# A lower bound from sets of anticommuting Pauli strings: one C–S σ bond and one lone pair of sulfine with its C–S bond stretched to 1.85 Å

Sulfine (CH₂OS, SMILES C=S=O), with its C–S bond stretched from 1.63 to 1.85 Å. We keep 4 electrons in 3 atom-centred combinations of RHF/cc-pVDZ orbitals, and freeze the other 28. They are 1 = sp(C→S), 2 = sp(S→C), 3 = p(O). Only the Coulomb integrals (pp|qq) are kept, and the mean field of the others is included in h.

H = Σ h_pq E_pq + ½ Σ (pq|rs) (E_pq E_rs − δ_qr E_ps), where E_pq = a†_p↑ a_q↑ + a†_p↓ a_q↓. It is defined by these rounded integrals, in units of 10 millihartree, with h_pq = h_qp and (pq|rs) = (qp|rs) = (rs|pq). Any others are zero.
h11 = −150, h22 = −160, h33 = −175, h12 = −31, h13 = 4, h23 = −12
(11|11) = 75, (11|22) = 41, (11|33) = 23, (22|22) = 59, (22|33) = 32, (33|33) = 76

Proved bounds are rounded outwards, and the gaps between them come from the printed numbers. Means, estimates and other approximate numbers below are rounded one at a time, so a list of them can miss its exact total in the last digit, and one that shows as zero may just be small. The bounds and gains that are used to compare choices come from unrounded coefficients, so a proof with rounded ones can differ from them. Choices that are combined are tuned again together, so their gains do not simply add.

The aim is to bound the lowest energy E with two up and two down electrons from below, mainly by using which terms of H anticommute.

## Pauli strings

Give each spin orbital a qubit, and write a string as its 3 up qubits, a dot and its 3 down qubits. The Jordan–Wigner mapping turns an occupation into (1 − Z)/2, and a hop a†_p a_q + a†_q a_p into (XZ…ZX + YZ…ZY)/2, running from p to q. With fixed numbers of up and down electrons, exchanging X and Y in a half that has an even number of each, as all of ours do, leaves a string's mean unchanged, and so does exchanging the two halves, in a ground state that is even or odd under reversing all spins. So we may add up the coefficients of such equivalent strings, and later use whichever of them is convenient. Then E is the mean, in that ground state, of
−336.5 + 48.5 ZII·III + 57.5 IZI·III + 82 IIZ·III + 20.5 ZZI·III + 11.5 ZIZ·III + 18.75 ZII·ZII + 20.5 ZII·IZI + 11.5 ZII·IIZ + 16 IZZ·III + 14.75 IZI·IZI + 16 IZI·IIZ + 19 IIZ·IIZ − 62 XXI·III + 8 XZX·III − 24 IXX·III

Each string P has P² = 1, so 1 ± P = (1 ± P)²/2 is a square. Bounding every string by itself gives E ≥ −336.5 − 430.5 = −767.

## A trial state

H is small enough to diagonalize numerically, so we use the ground state and its energy to choose a short trial state, allowing up to nine configurations and 36 determinants in all. For an upper bound, mix these configurations, where |↑↓2⟩ means a†_1↑ a†_2↓ a†_3↑ a†_3↓ acting on the vacuum, and so on:
φ1 = |↑↓2⟩ − |↓↑2⟩
φ2 = |202⟩
φ3 = |022⟩
φ4 = |↑2↓⟩ − |↓2↑⟩
φ5 = |2↑↓⟩ − |2↓↑⟩
The determinant |↑↓2⟩ has the energy −150 − 160 − 2·175 + 76 + 41 + 2·23 + 2·32 = −433. By the Slater–Condon rules, the lower triangle of ⟨φi|H + 433|φj⟩ is
φ1: 0
φ2: −62, 26
φ3: −62, 0, 26
φ4: 24, 0, 8, 32
φ5: −8, −24, 0, 62, 66
Take ψ = 50 φ1 + 42 φ2 + 40 φ3 − 17 φ4 + 14 φ5. Then ⟨ψ|H + 433|ψ⟩ = −519368 and ⟨ψ|ψ⟩ = 9334, so E ≤ −433 − 519368/9334 ≤ −488.64.

## Using the numbers of electrons

A term c P wastes |c| + c ⟨P⟩, which we work out, like the later slacks and sums of squares, from unrounded means. In ψ, the strings with only Z waste about 251.7, and the others waste 26.6. But the numbers of electrons are fixed, so
M↑ = 1 + ZII·III + IZI·III + IIZ·III
is zero. So we can add ½ (M B + B M) for any B, which is the product M B without the pairs of strings that anticommute. Each string in B adds its coefficient to all its products with a single Z, so it can reduce several of them at once. We can also subtract a product (1 ± P)(1 ± P′) of commuting strings, which is a square, and wastes little if one factor nearly vanishes in ψ. We let B have a constant, each single Z and each hop with a nonzero (pq|rr), and allow every product in which P and P′ are single Z, or are ZZ that share a Z. We expect good multiples to cancel the strings whose signs are wrong for ψ, and to leave large ones with the right sign, as the next step will need those. To find the multiples, we don't use ψ, but look ahead, and tune them for a high bound together with sets of anticommuting strings of any size, with a small penalty on the products. We keep those multiples throughout, though others may suit single strings or pairs better. With multiples that were tuned numerically, together with anticommuting sets, adding
M↑ (−33.75 − 4.5 ZII·III − 9 IZI·III − 7 IIZ·III − 10.25 III·ZII − 14.75 III·IZI − 1.25 III·IIZ)
and subtracting
17.75(1 + IIZ·III)(1 + III·IIZ) + 3(1 + ZZI·III)(1 + ZII·ZII)
leaves the constant −411.5 and these strings.

| string | coefficient | mean in ψ |
| --- | --- | --- |
| IIZ·III | 4.5 | −0.90 |
| ZZI·III | 4 | −0.90 |
| ZII·ZII | 5.5 | −0.20 |
| ZII·IZI | −7.5 | 0.18 |
| XXI·III | −62 | 0.93 |
| XZX·III | 8 | −0.30 |
| IXX·III | −24 | 0.31 |

The products waste about 0.3. Now the strings with only Z waste about 11.5 and the others 26.6, and bounding each by itself gives E ≥ −411.5 − 115.5 = −527.

## Pairs of anticommuting strings

Two strings anticommute when the number of places at which they have different letters, neither of them I, is odd. If all the strings in A = Σ c P anticommute with each other, their cross terms cancel and A² = Σ c². So for any r ≥ √(Σ c²), r + A ≥ (r + A)²/2r ≥ 0, and the whole set costs r in place of Σ |c|. We take r to be that root, rounded up. A small term x that joins a large term z then adds only about x²/2z. So we expect a string whose mean is small to do best with a partner that is large and already has the right sign. A large string can be divided among several sets, and it is best divided in proportion to the sizes of its partners.

Searching numerically through the twelve inequivalent pairs for the best bound, and then dropping any that add little, gives these.

| set | r | slack in ψ |
| --- | --- | --- |
| 5.5 ZII·ZII − 8.6 XXI·III | 10.21 | 1.14 |
| −7.5 ZII·IZI − 11.8 XXI·III | 13.99 | 1.71 |
| −12.5 XXI·III + 8 XZX·III | 14.85 | 0.87 |
| 4.5 IIZ·III − 2.9 IXX·III | 5.36 | 0.43 |
| 4 ZZI·III − 2.6 IXX·III | 4.78 | 0.39 |
| −29.1 III·XXI − 18.5 III·IYY | 34.49 | 1.74 |

Hence E ≥ −411.5 − 10.21 − 13.99 − 14.85 − 5.36 − 4.78 − 34.49 = −495.18.

## Larger sets

The same square shows that the means of anticommuting strings obey the uncertainty relation Σ ⟨P⟩² ≤ 1. The bound above, with its best shares, would be reached if each string had the mean −c/r of its set, or ±1 outside any set. A larger set can help only if those means break the relation. Repeat the numerical search, with sets of any size. Its result includes four larger sets. The table has the three with the largest r, and for comparison two random sets, cut to their three largest strings. The last column is what each would add alone to the pairs' bound (computed, not proved).

| source | strings | means that reach the bound | their sum of squares | the same sum in ψ | gain |
| --- | --- | --- | --- | --- | --- |
| the search | ZII·IZI, III·XXI, III·IYY | 0.54, 0.84, 0.54 | 1.29 | 0.99 | 3.1 |
| the search | ZII·ZII, XXI·III, XZX·III | −0.54, 0.84, −0.54 | 1.29 | 0.99 | 2.0 |
| the search | IIZ·III, XZX·III, IXX·III | −0.84, −0.54, 0.54 | 1.29 | 0.99 | 0.8 |
| random | ZZI·III, XZX·III, IXX·III | −0.84, −0.54, 0.54 | 1.29 | 0.99 | 0.7 |
| random | ZII·IZI, XXI·III, XZX·III | 0.54, 0.84, −0.54 | 1.29 | 0.98 | 2.3 |

In full, that search gives these sets.

| set | r | slack in ψ |
| --- | --- | --- |
| 5.5 ZII·ZII − 16.1 XXI·III + 5.2 XZX·III | 17.8 | 0.22 |
| 4.5 IIZ·III + 1.5 XZX·III − 2.1 IXX·III | 5.19 | 0.07 |
| 4 ZZI·III + 1.3 XZX·III − 1.8 IXX·III | 4.58 | 0.06 |
| −7.5 ZII·IZI − 45.9 III·XXI − 20.1 III·IYY | 50.67 | 0.50 |

Hence E ≥ −411.5 − 17.8 − 5.19 − 4.58 − 50.67 = −489.74.

## Result

So −489.74 ≤ E ≤ −488.64 is proved for this Hamiltonian. The window is 1.10 wide (about 11 millihartree). Diagonalizing in floating point gives E ≈ −488.79, which isn't part of the proof.

# The same method for the π electrons of diaziridine with its C–N3 bond stretched to 2.20 Å

Diaziridine (CH₄N₂, SMILES C1NN1, with its heavy atoms numbered from the left), with its C–N3 bond stretched from 1.43 to 2.20 Å. Bond lengths in Å: C–N2 1.29; N2–N3 1.27. We keep 4 electrons in 3 localized RHF/def2-SVP orbitals, and freeze the other 20. Filled in the mean field: 1 = π(C–N2), 2 = π*(C–N3). Empty: 3 = p(C) − p(N2) + p(N3). Only the repulsion integrals that round to at least 20 millihartree in size are kept, and the mean field of the others is included in h.

H = Σ h_pq E_pq + ½ Σ (pq|rs) (E_pq E_rs − δ_qr E_ps), where E_pq = a†_p↑ a_q↑ + a†_p↓ a_q↓. It is defined by these rounded integrals, in units of 10 millihartree, with h_pq = h_qp and (pq|rs) = (qp|rs) = (rs|pq). Any others are zero.
h11 = −164, h22 = −151, h33 = −128, h12 = 20, h13 = 14, h23 = 1
(11|11) = 50, (11|22) = 33, (11|33) = 46, (22|22) = 52, (22|33) = 40, (33|33) = 48
(12|12) = 4, (13|13) = 13, (23|23) = 11
(11|12) = −2, (11|13) = −4, (11|23) = 8, (22|12) = −4, (22|13) = −5, (22|23) = −11, (33|12) = −2, (33|13) = −4, (33|23) = 3
(12|13) = 6

The aim is to bound the lowest energy E with two up and two down electrons from below, mainly by using which terms of H anticommute.

## Pauli strings

Give each spin orbital a qubit, and write a string as its 3 up qubits, a dot and its 3 down qubits. With fixed numbers of up and down electrons, exchanging X and Y in a half that has an even number of each, as all of ours do, leaves a string's mean unchanged, and so does exchanging the two halves, in a ground state that is even or odd under reversing all spins. So we may add up the coefficients of such equivalent strings, and later use whichever of them is convenient. Then E is the mean, in that ground state, of
−300.5 + 68.5 ZII·III + 59.5 IZI·III + 30 IIZ·III + 14.5 ZZI·III + 16.5 ZIZ·III + 12.5 ZII·ZII + 16.5 ZII·IZI + 23 ZII·IIZ + 14.5 IZZ·III + 13 IZI·IZI + 20 IZI·IIZ + 12 IIZ·IIZ + 30 XXI·III + 2 XXZ·III + 2 XXI·ZII + 4 XXI·IZI + 2 XXI·IIZ + 5 XIX·III + 10 XZX·III + 4 XZX·ZII + 5 XZX·IZI + 4 XZX·IIZ + 4 IXX·III − 2 ZXX·III − 8 IXX·ZII + 11 IXX·IZI − 3 IXX·IIZ + 4 XXI·XXI + 12 XXI·XZX + 13 XZX·XZX + 11 IXX·IXX

Bounding every string by itself gives E ≥ −300.5 − 436.5 = −737.

## A trial state

H is small enough to diagonalize numerically, so we use the ground state and its energy to choose a short trial state, allowing up to nine configurations and 36 determinants in all. For an upper bound, mix these configurations, where |↑↓2⟩ means a†_1↑ a†_2↓ a†_3↑ a†_3↓ acting on the vacuum, and so on:
φ1 = |220⟩
φ2 = |022⟩
φ3 = |202⟩
φ4 = |↑↓2⟩ − |↓↑2⟩
The determinant |220⟩ has the energy −2·164 − 2·151 + 50 + 52 + 4·33 − 2·4 = −404. By the Slater–Condon rules, the lower triangle of ⟨φi|H + 404|φj⟩ is
φ1: 0
φ2: 13, 84
φ3: 11, 4, 76
φ4: 0, 24, 28, 132
Take ψ = 20 φ1 − 3 φ2 − 3 φ3 + φ4. Then ⟨ψ|H + 404|ψ⟩ = −1548 and ⟨ψ|ψ⟩ = 420, so E ≤ −404 − 1548/420 ≤ −407.68.

## Using the numbers of electrons

A term c P wastes |c| + c ⟨P⟩, which we work out, like the later slacks and sums of squares, from unrounded means. In ψ, the strings with only Z waste about 200.7, and the others waste 128.6. But the numbers of electrons are fixed, so
M↑ = 1 + ZII·III + IZI·III + IIZ·III
is zero. So we can add ½ (M B + B M) for any B, which is the product M B without the pairs of strings that anticommute. With multiples that were tuned numerically, together with anticommuting sets, adding
M↑ (−16.75 − 10 ZII·III − 4.5 IZI·III − 1.25 IIZ·III − 11 III·ZII − 8 III·IZI − 12 III·IIZ − 2 XXI·III − 5 XZX·III + 2 IXX·III − 4 III·XXI − 5 III·XZX + 3 III·IXX)
and subtracting
1.5(1 + ZII·III)(1 + III·ZII) + 5(1 + IZI·III)(1 + III·IZI)
leaves the constant −339.5 and these strings.

| string | coefficient | mean in ψ |
| --- | --- | --- |
| ZII·III | 27.75 | −0.95 |
| IZI·III | 20.25 | −0.95 |
| ZIZ·III | 5.25 | −0.95 |
| ZII·IZI | −2.5 | 0.91 |
| IZZ·III | 8.75 | −0.95 |
| XXI·III | 24 | −0.03 |
| XXI·ZII | −2 | 0.00 |
| XXI·IIZ | −2 | 0.03 |
| XZX·ZII | −1 | 0.00 |
| XZX·IIZ | −1 | 0.00 |
| IXX·III | 9 | 0.00 |
| IXX·ZII | −5 | 0.00 |
| IXX·IZI | 14 | 0.00 |
| XXI·XXI | 4 | 0.05 |
| XXI·XZX | 12 | 0.00 |
| XZX·XZX | 13 | −0.29 |
| IXX·IXX | 11 | −0.29 |

The products waste about 0.6. Now the strings with only Z waste about 3.2 and the others 90.6, and bounding each by itself gives E ≥ −339.5 − 162.5 = −502.

## Pairs of anticommuting strings

Searching numerically through the 105 inequivalent pairs for the best bound, and then dropping any that add little, gives these.

| set | r | slack in ψ |
| --- | --- | --- |
| 23.75 ZII·III + 24 XXI·III | 33.77 | 10.47 |
| 5.25 ZIZ·III + 9 IYY·III | 10.42 | 5.42 |
| 11.75 IZI·III + 11.7 IYY·IZI | 16.59 | 5.40 |
| 4 ZII·III + 4 YYI·XXI | 5.66 | 2.04 |
| 2.3 IYY·IZI + 2.3 XXI·XZX | 3.26 | 3.26 |
| −5 IYY·ZII + 4.9 YYI·XZX | 7.01 | 7.01 |
| 2.4 YYI·XZX + 2.4 YZY·YYI | 3.4 | 3.40 |
| 8.75 IZZ·III + 9 XZX·XZX | 12.56 | 1.66 |
| −2 XXI·IIZ + 2 YZY·XZX | 2.83 | 2.20 |
| −2 XXI·ZII + 2 YZY·YZY | 2.83 | 2.26 |
| 8.5 IZI·III + 8.5 IYY·IXX | 12.03 | 1.51 |
| −2.5 ZII·IZI + 2.5 IYY·IYY | 3.54 | 0.54 |

That leaves, outside any set,
−XZX·ZII − XZX·IIZ
whose sizes add up to 2, with a slack of about 2.00 in ψ.
Hence E ≥ −339.5 − 33.77 − 10.42 − 16.59 − 5.66 − 3.26 − 7.01 − 3.4 − 12.56 − 2.83 − 2.83 − 12.03 − 3.54 − 2 = −455.4.

## Larger sets

Repeat the numerical search, with sets of any size. Its result includes six larger sets. The table has the three with the largest r, and for comparison four random sets, cut to their three largest strings. The last column is what each would add alone to the pairs' bound (computed, not proved).

| source | strings | means that reach the bound | their sum of squares | the same sum in ψ | gain |
| --- | --- | --- | --- | --- | --- |
| the search | ZII·III, XXI·III, XZX·ZII, XZX·XXI, XZX·XZX | −0.70, −0.71, 1.00, −0.71, −0.71 | 3.01 | 0.99 | 9.9 |
| the search | IZI·III, XXI·III, IYY·IZI, IYY·IXX | −0.71, −0.71, −0.71, −0.71 | 2.00 | 0.99 | 9.4 |
| the search | IZZ·III, XXI·IIZ, XZX·IIZ, YYI·XZX, YZY·XZX | −0.70, 0.70, 1.00, −0.71, −0.71 | 2.99 | 0.99 | 5.7 |
| random | ZII·III, YYI·XZX, YZY·XZX | −0.70, −0.71, −0.71 | 1.51 | 0.99 | 1.6 |
| random | ZII·III, YYI·XZX, YZY·YZY | −0.70, −0.71, −0.71 | 1.51 | 0.99 | 1.6 |
| random | ZII·IZI, YYI·XZX, YZY·XZX | 0.71, −0.71, −0.71 | 1.51 | 0.92 | 1.0 |
| random | YYI·XZX, YZY·YZY, IXX·IYY | −0.71, −0.71, −0.71 | 1.51 | 0.16 | 1.8 |

In full, that search gives these sets.

| set | r | slack in ψ |
| --- | --- | --- |
| 5 IZI·III + 3 XXI·III + 5.9 IYY·III | 8.3 | 3.45 |
| 5.25 ZIZ·III − 1.3 XXI·ZII − 5 IYY·ZII + 4 YYI·XXI + 1.9 YYI·XZX | 8.6 | 3.79 |
| 27.75 ZII·III + 11.8 XXI·III − XZX·ZII + 7 XZX·XXI + 9.1 XZX·XZX | 32.29 | 2.92 |
| 8.75 IZZ·III − 1.4 XXI·IIZ − 0.7 XZX·IIZ + 2.1 YYI·XZX + 2.7 YZY·XZX | 9.53 | 0.39 |
| −2.5 ZII·IZI − 0.6 XXI·IIZ − 0.3 XZX·IIZ − 0.7 ZII·XXI + 3.1 III·IYY + YYI·YZY + 1.2 YZY·YZY | 4.39 | 1.74 |
| 15.25 IZI·III + 9.2 XXI·III + 14 IYY·IZI + 11 IYY·IXX | 25.19 | 7.26 |

Hence E ≥ −339.5 − 8.3 − 8.6 − 32.29 − 9.53 − 4.39 − 25.19 = −427.8.

## Result

So −427.80 ≤ E ≤ −407.68 is proved for this Hamiltonian. The window is 20.12 wide (about 201 millihartree). Diagonalizing in floating point gives E ≈ −407.77, which isn't part of the proof.

# The same method for the π electrons of nitromethane with its N–O4 bond stretched to 1.35 Å

Nitromethane (CH₃NO₂, SMILES C[N+](=O)[O-], with its heavy atoms numbered from the left), with its N–O4 bond stretched from 1.21 to 1.35 Å. Bond lengths in Å: N–O3 1.21. We keep 4 electrons in 3 localized RHF/cc-pVDZ orbitals, and freeze the other 28. Filled in the mean field: 1 = π(N–O3), 2 = π(N–O4). Empty: 3 = π*(O3–N–O4). Only the repulsion integrals that round to at least 20 millihartree in size are kept, and the mean field of the others is included in h.

H = Σ h_pq E_pq + ½ Σ (pq|rs) (E_pq E_rs − δ_qr E_ps), where E_pq = a†_p↑ a_q↑ + a†_p↓ a_q↓. It is defined by these rounded integrals, in units of 10 millihartree, with h_pq = h_qp and (pq|rs) = (qp|rs) = (rs|pq). Any others are zero.
h11 = −181, h22 = −172, h33 = −150, h12 = −10, h13 = 5, h23 = 2
(11|11) = 60, (11|22) = 31, (11|33) = 52, (22|22) = 63, (22|33) = 43, (33|33) = 55
(12|12) = 2, (13|13) = 15, (23|23) = 11
(11|13) = 7, (11|23) = −10, (22|13) = −7, (22|23) = 12, (33|12) = 2, (33|13) = −4, (33|23) = −6
(12|13) = −5, (12|23) = −2

The aim is to bound the lowest energy E with two up and two down electrons from below, mainly by using which terms of H anticommute.

## Pauli strings

Give each spin orbital a qubit, and write a string as its 3 up qubits, a dot and its 3 down qubits. With fixed numbers of up and down electrons, exchanging X and Y in a half that has an even number of each, as all of ours do, leaves a string's mean unchanged, and so does exchanging the two halves, in a ground state that is even or odd under reversing all spins. So we may add up the coefficients of such equivalent strings, and later use whichever of them is convenient. Then E is the mean, in that ground state, of
−346.5 + 76.5 ZII·III + 73 IZI·III + 40.5 IIZ·III + 14.5 ZZI·III + 18.5 ZIZ·III + 15 ZII·ZII + 15.5 ZII·IZI + 26 ZII·IIZ + 16 IZZ·III + 15.75 IZI·IZI + 21.5 IZI·IIZ + 13.75 IIZ·IIZ − 16 XXI·III − 2 XXZ·III − 2 XXI·IIZ + 5 XIX·III + XZX·III − 7 XZX·ZII + 7 XZX·IZI + 4 XZX·IIZ − 5 IXX·III + 5 ZXX·III + 10 IXX·ZII − 12 IXX·IZI + 6 IXX·IIZ + 2 XXI·XXI − 10 XXI·XZX − 4 XXI·IXX + 15 XZX·XZX + 11 IXX·IXX

Bounding every string by itself gives E ≥ −346.5 − 470.5 = −817.

## A trial state

H is small enough to diagonalize numerically, so we use the ground state and its energy to choose a short trial state, allowing up to nine configurations and 36 determinants in all. For an upper bound, mix these configurations, where |220⟩ means a†_1↑ a†_1↓ a†_2↑ a†_2↓ acting on the vacuum, and so on:
φ1 = |220⟩
φ2 = |022⟩
φ3 = |202⟩
The determinant |220⟩ has the energy −2·181 − 2·172 + 60 + 63 + 4·31 − 2·2 = −463. By the Slater–Condon rules, the lower triangle of ⟨φi|H + 463|φj⟩ is
φ1: 0
φ2: 15, 87
φ3: 11, 2, 94
Take ψ = 20 φ1 − 3 φ2 − 2 φ3. Then ⟨ψ|H + 463|ψ⟩ = −1497 and ⟨ψ|ψ⟩ = 413, so E ≤ −463 − 1497/413 ≤ −466.62.

## Using the numbers of electrons

A term c P wastes |c| + c ⟨P⟩, which we work out, like the later slacks and sums of squares, from unrounded means. In ψ, the strings with only Z waste about 232.8, and the others waste 117.6. But the numbers of electrons are fixed, so
M↑ = 1 + ZII·III + IZI·III + IIZ·III
is zero. So we can add ½ (M B + B M) for any B, which is the product M B without the pairs of strings that anticommute. With multiples that were tuned numerically, together with anticommuting sets, adding
M↑ (−36.5 − 5.75 ZII·III − 8.75 IZI·III − 4.75 IIZ·III − 15 III·ZII − 15.75 III·IZI − 5.75 III·IIZ + 2 XXI·III − 0.25 IXX·III − 4 III·XZX + 5.25 III·IXX)
and subtracting
3.25(1 − IIZ·III)(1 − III·IIZ) + 5.25(1 + ZIZ·III)(1 + ZII·IIZ)
leaves the constant −410.75 and these strings.

| string | coefficient | mean in ψ |
| --- | --- | --- |
| ZII·III | 19.25 | −0.96 |
| IZI·III | 12 | −0.98 |
| ZIZ·III | 2.75 | −0.98 |
| ZII·IZI | −15.25 | 0.94 |
| IZZ·III | 2.5 | −0.96 |
| IIZ·IIZ | −0.5 | 1.00 |
| XXI·III | −14 | 0.00 |
| XXI·IIZ | −2 | 0.00 |
| XIX·III | 5 | 0.00 |
| XZX·III | −3 | 0.00 |
| XZX·ZII | −11 | 0.00 |
| XZX·IZI | 3 | 0.00 |
| ZXX·III | 4.75 | 0.00 |
| IXX·ZII | 15.25 | 0.00 |
| IXX·IZI | −6.75 | 0.00 |
| IXX·IIZ | 11.25 | 0.00 |
| XXI·XXI | 2 | 0.03 |
| XXI·XZX | −10 | 0.00 |
| XXI·IXX | −4 | 0.00 |
| XZX·XZX | 15 | −0.29 |
| IXX·IXX | 11 | −0.19 |

The products waste about 0.6. Now the strings with only Z waste about 2.2 and the others 111.6, and bounding each by itself gives E ≥ −410.75 − 170.25 = −581.

## Pairs of anticommuting strings

Searching numerically through the 158 inequivalent pairs for the best bound, and then dropping any that add little, gives these.

| set | r | slack in ψ |
| --- | --- | --- |
| 4.4 ZII·III − 5 XXI·III | 6.67 | 2.46 |
| −5.6 XXI·III + 5 YIY·III | 7.51 | 7.51 |
| −2 XXI·IIZ − 3 XZX·III | 3.61 | 3.61 |
| 9.75 ZII·III − 11 XZX·ZII | 14.7 | 5.37 |
| −3.4 XXI·III + 3 XZX·IZI | 4.54 | 4.54 |
| 8.1 IZI·III + 7.05 IYY·IIZ | 10.74 | 2.80 |
| −6.75 IYY·IZI + 7.75 ZII·IXX | 10.28 | 10.28 |
| 4.75 ZXX·III + 4.2 IIZ·IXX | 6.35 | 6.35 |
| 3.9 IZI·III − 3.4 XXI·XZX | 5.18 | 1.36 |
| 7.5 IYY·ZII − 6.6 YYI·XZX | 10 | 10.00 |
| 2.5 IZZ·III − 4 XXI·IXX | 4.72 | 2.33 |
| 5.1 ZII·III + 5.7 XZX·XZX | 7.65 | 1.12 |
| −8.25 ZII·IZI + 9.3 XZX·YZY | 12.44 | 2.01 |
| 2.75 ZIZ·III + 3.1 IYY·IYY | 4.15 | 0.85 |
| −7 ZII·IZI + 7.9 IYY·IYY | 10.56 | 2.47 |

That leaves, outside any set,
−0.5 IIZ·IIZ + 2 XXI·XXI
whose sizes add up to 2.5, with a slack of about 2.06 in ψ.
Hence E ≥ −410.75 − 6.67 − 7.51 − 3.61 − 14.7 − 4.54 − 10.74 − 10.28 − 6.35 − 5.18 − 10 − 4.72 − 7.65 − 12.44 − 4.15 − 10.56 − 2.5 = −532.35.

## Larger sets

Repeat the numerical search, with sets of any size. Its result includes eight larger sets. The table has the three with the largest r, and for comparison four random sets, cut to their three largest strings. The last column is what each would add alone to the pairs' bound (computed, not proved).

| source | strings | means that reach the bound | their sum of squares | the same sum in ψ | gain |
| --- | --- | --- | --- | --- | --- |
| the search | ZII·III, XXI·III, XZX·ZII, XZX·XXI, XZX·XZX | −0.66, 0.75, 0.75, 0.66, −0.75 | 2.55 | 1.00 | 13.6 |
| the search | IZI·III, XXI·III, IYY·IIZ, IYY·IXX | −0.75, 0.75, −0.66, −0.75 | 2.12 | 1.00 | 7.1 |
| the search | ZII·IZI, XZX·ZII, III·XXI, ZII·IYY, YYI·XZX, YZY·XZX | 0.66, 0.75, 0.75, −0.75, 0.66, −0.75 | 3.12 | 0.96 | 15.3 |
| random | ZII·III, XZX·ZII, YYI·XZX | −0.66, 0.75, 0.66 | 1.43 | 0.91 | 2.8 |
| random | ZII·III, YYI·XZX, YZY·XZX | −0.66, 0.66, −0.75 | 1.43 | 1.00 | 2.3 |
| random | IXX·ZII, YYI·IYY, IYY·XXI | −0.75, 0.85, 0.85 | 2.00 | 0.00 | 0.6 |
| random | IYY·IIZ, ZII·XZX, YYI·XZX | −0.66, 0.75, 0.66 | 1.43 | 0.00 | 0.9 |

In full, that search gives these sets.

| set | r | slack in ψ |
| --- | --- | --- |
| −5.5 ZII·IZI − 2.2 XXI·III + 5 YIY·III + 5.5 ZII·IXX | 9.51 | 4.36 |
| −3.3 ZII·IZI − 1.3 XXI·III − 3 XZX·III + 3.3 ZII·IXX | 5.7 | 2.61 |
| −0.5 IIZ·IIZ − 2 XZX·ZII + 4.75 ZYY·III + 3 IZI·XZX + 4.6 IIZ·IXX − 1.2 YYI·XZX − 1.2 XZX·XXI | 7.74 | 7.24 |
| 19.25 ZII·III − 5.3 XXI·III − 6.1 XZX·ZII − 3.8 XZX·XXI + 10.2 XZX·XZX | 23.55 | 2.18 |
| −6.45 ZII·IZI − 2.9 XZX·ZII − 2.6 III·XXI + 6.45 ZII·IYY − 1.8 YYI·XZX + 4.8 YZY·XZX | 11.17 | 3.73 |
| 2.75 ZIZ·III − 2 XXI·IIZ − 2.7 IYY·IZI − 0.8 XXI·XZX − 1.2 YYI·IXX − 1.2 IYY·YYI + 2.4 IXX·IXX | 5.31 | 2.15 |
| 4.9 IZI·III − 4.05 IXX·IZI + 2 XXI·XXI − 1.2 YYI·XZX − 1.6 IYY·XXI + 3.5 IXX·IYY | 7.79 | 2.37 |
| 7.1 IZI·III − 2.6 XXI·III + 6.65 IYY·IIZ + 5.1 IYY·IXX | 11.29 | 3.34 |

That leaves, outside any set,
2.5 IZZ·III
whose sizes add up to 2.5, with a slack of about 0.11 in ψ.
Hence E ≥ −410.75 − 9.51 − 5.7 − 7.74 − 23.55 − 11.17 − 5.31 − 7.79 − 11.29 − 2.5 = −495.31.

## Result

So −495.31 ≤ E ≤ −466.62 is proved for this Hamiltonian. The window is 28.69 wide (about 287 millihartree). Diagonalizing in floating point gives E ≈ −466.85, which isn't part of the proof.